Delsarte–Yudin and Cohn–Woo three-point bounds for 49 particles on the sphere S⁴ with the Coulomb repulsion 1/r

N = 49 classical particles lie on the unit sphere in ℝ⁵, and r is the chord between two. The energy E sums 1/r over all 1176 pairs, and E₀ is its minimum.

Bounds are rounded outwards (lower ones down, upper ones up). The percentages that pairs and triples leave or close come from the printed bounds.

With t = x·y = 1 − r²/2, a pair has f(t) = 1/(2 − 2t)^(1/2). The zonal polynomials of S⁴ are P₁ = t, P₂ = (5t² − 1)/4, P₃ = (7t³ − 3t)/4, P₄ = (21t⁴ − 14t² + 1)/8, P₅ = (33t⁵ − 30t³ + 5t)/8, P₆ = (429t⁶ − 495t⁴ + 135t² − 5)/64, … By the addition theorem, each structure factor S_k = 1 + (2/49) Σ_pairs P_k(t) is a sum of squares. For h = Σ c_k P_k,
E = 1200.5 c₀ − 24.5 h(1) + Σ_pairs (f − h) + 24.5 Σ_(k≥1) c_k S_k,
so E₀ ≥ 1200.5 c₀ − 24.5 h(1) if h ≤ f and c₁, c₂, … ≥ 0.

Where should h touch f? The uniform moments are ⟨t^j⟩ = 0, 1/5, 0, 3/35, 0, 1/21, … If S₁ to S_m vanished, a particle's 48 partners would have Σ t^j = 49⟨t^j⟩ − 1 = −1, 44/5, −1, 16/5, −1, 4/3, … up to j = m. Rule m, the Gauss or Radau quadrature for these sums, puts w partners at each root t of a polynomial. As f's derivatives are nonnegative, its Hermite interpolant there is an h ≤ f. Each has c_k ≥ 0, and proves E₀ ≥ 24.5 Σ w f. The last column is the rule's own 1 + Σ w P_(m+1)(t), which no real configuration can make negative. All entries are calculated from the unrounded t and w.
m | polynomial | t (w) | f(t) | lower bound | S_(m+1)
1 | 48t + 1 | −0.021 (48) | 0.6999 | 823.0 | −11
2 | (t + 1)(235t − 39) | −1 (7.69), 0.166 (40.31) | 0.5000, 0.7743 | 858.8 | −11
3 | 215t² + 20t − 39 | −0.475 (22.56), 0.382 (25.44) | 0.5822, 0.8994 | 882.39 | −4.0
4 | (t + 1)(273t² − 38t − 39) | −1 (2.09), −0.315 (25.69), 0.454 (20.22) | 0.5000, 0.6167, 0.9569 | 887.74 | −3.2
5 | 203t³ + 70t² − 67t − 10 | −0.711 (8.37), −0.137 (23.41), 0.504 (16.22) | 0.5405, 0.6630, 1.004 | 890.071 | 0.12
At m = 6 the rule needs w = −0.14 at t = −1. Rule 5 has S₇ = 4.0, S₈ = 1.9, S₉ = −1.4, S₁₀ = 0.75, S₁₁ = 1.4. Imposing S_k ≥ 0 up to k = 20 gives 890.259.

For an explicit h of degree 5, round the nodes to −0.7, −0.7, −0.1, −0.1, 0.5, 0.5 (doubled where h is tangent). Calculated unrounded and shown to 6 decimals, f's divided differences are
order 0: 0.542326, 0.542326, 0.6742, 0.6742, 1, 1
order 1: 0.159508, 0.21979, 0.306454, 0.543, 1
order 2: 0.10047, 0.144442, 0.394243, 0.761666
order 3: 0.073286, 0.208168, 0.612372
order 4: 0.112401, 0.336837
order 5: 0.18703
h = 0.542326 + 0.159508(t + 0.7) + 0.10047(t + 0.7)² + 0.073286(t + 0.7)²(t + 0.1) + 0.112401(t + 0.7)²(t + 0.1)² + 0.18703(t + 0.7)²(t + 0.1)²(t − 0.5)
= 0.706895 + 0.349367t + 0.246078t² + 0.249388t³ + 0.318134t⁴ + 0.18703t⁵
= 0.783379 + 0.500779 P₁ + 0.366534 P₂ + 0.239666 P₃ + 0.121194 P₄ + 0.045341 P₅.
Here f − h = (t + 0.7)²(t + 0.1)²(t − 0.5)² f⁽⁶⁾(ξ)/720 ≥ 0, h(1) = 2.05689 and E₀ ≥ 890.05.

Could real particles follow rule 5? Call its shells A, B, C. The polynomials ℓ_a = Σ ℓ_ak P_k that are 1 on shell a and 0 on the others are 0.1874 − 0.5254 P₁ + 1.1466 P₂, 0.4306 − 0.5634 P₁ − 2.1729 P₂, 0.3819 + 1.0889 P₁ + 1.0262 P₂. Sums of their products would be uniform averages, so a pair in shell c, at t, would carry 49 Σ ℓ_ak ℓ_bk P_k(t)/n_k − ℓ_a(1)δ_bc − ℓ_b(1)δ_ac triangles with the other sides a and b, where n_k = 1, 5, 14 counts harmonics. The table uses the unrounded t and ℓ, and takes each triangle on one of its sides.
ab on c | Gram determinant | count
AA on A | −1.239 | −0.06
AB on A | −0.17 | 0.859
AC on A | 0.244 | 6.575
BB on A | 0.429 | 13.197
BC on A | 0.32 | 9.35
CC on A | −0.376 | 0.293
BB on B | 0.938 | 9.53
BC on B | 0.727 | 8.156
CC on B | 0.403 | 4.717
CC on C | 0.494 | 8.259
The count is negative for AA on A. The count is positive, although a negative determinant forbids the triangle, for AB on A and CC on A.

For three distinct particles x, y, z let u = x·y, v = x·z, p = y·z − uv and q = (1 − u²)(1 − v²). The zonal polynomials of the azimuths about x become Q₀ = 1, Q₁ = p, Q₂ = (4p² − q)/3, Q₃ = 2p³ − pq, Q₄ = (16p⁴ − 12p²q + q²)/5, Q₅ = (16p⁵ − 16p³q + 3pq²)/3, … Averaged over triples, M_k[i, j] = 47⟨u^i v^j Q_k⟩ + ⟨u^(i+j) (1 − u²)^k⟩ is positive semidefinite, by the same addition theorem, and the Gram determinant requires q ≥ p². A semidefinite program adds this up to total degree D, and interval arithmetic verifies its bound.
D | moments | nearest shells t (w) with w > 0.06, uncertified | lower bound | seconds
10 | 66 | −0.76 (5.8), −0.42 (7.6), −0.07 (19.1), 0.51 (15.5) | no gain | 0.4
12 | 101 | −0.76 (5.9), −0.41 (7.2), −0.22 (1.8), −0.06 (17.6), 0.51 (15.5) | 890.268 | 1.3
14 | 146 | …, −0.28 (5.3), −0.05 (16), 0.25 (0.5), 0.51 (15.1), 0.61 (0.1) | 890.302 | 2.3
16 | 203 | …, −0.41 (6.4), −0.14 (13.6), 0.04 (6.5), 0.28 (0.6), 0.52 (14.8) | 890.353 | 19

The best of 1000 numerical descents has, numerically, 24 kinds of site, with t from −0.989 to 0.638. Its verified energy gives 890.353 ≤ E₀ ≤ 890.740. Random positions average 940.80, so the correlation energy (the amount that the upper bound saves) is 50.06. Pairs alone leave 0.96% of the correlation energy. Triples close 0% of that at D = 10, 1.9% at D = 12, 8.9% at D = 14 and 19.5% at D = 16, leaving 0.77%.

At D = 16 the gain over pairs (uncertified) falls to 94% without q ≥ p², 93% without M₀, 28% without M₁, 37% without M₂, 36% without M₃, 67% without M₄ and 56% without M₅. These tests don't cover the other constraints. S₁ to S₉ are 0, 0, 0, 0.0026, 0, 0.64, 3.2, 1.5, 0.096 in the relaxed optimum (where 0 means under 10⁻⁴) and 2.1×10⁻⁷, 0.00043, 0.0013, 0.0083, 0.033, 1.0, 2.7, 1.3, 0.37 in the trial. On the trial, the certificate's slack comes from penalized triangles (29%), M₅ (23%), M₄ (13%), M₂ (12%), M₃ (8%), M₆ (6%) and smaller terms (9%). No pair's slack can exceed the gap, so interval bounds on it show that a ground state has every r ≥ 0.32.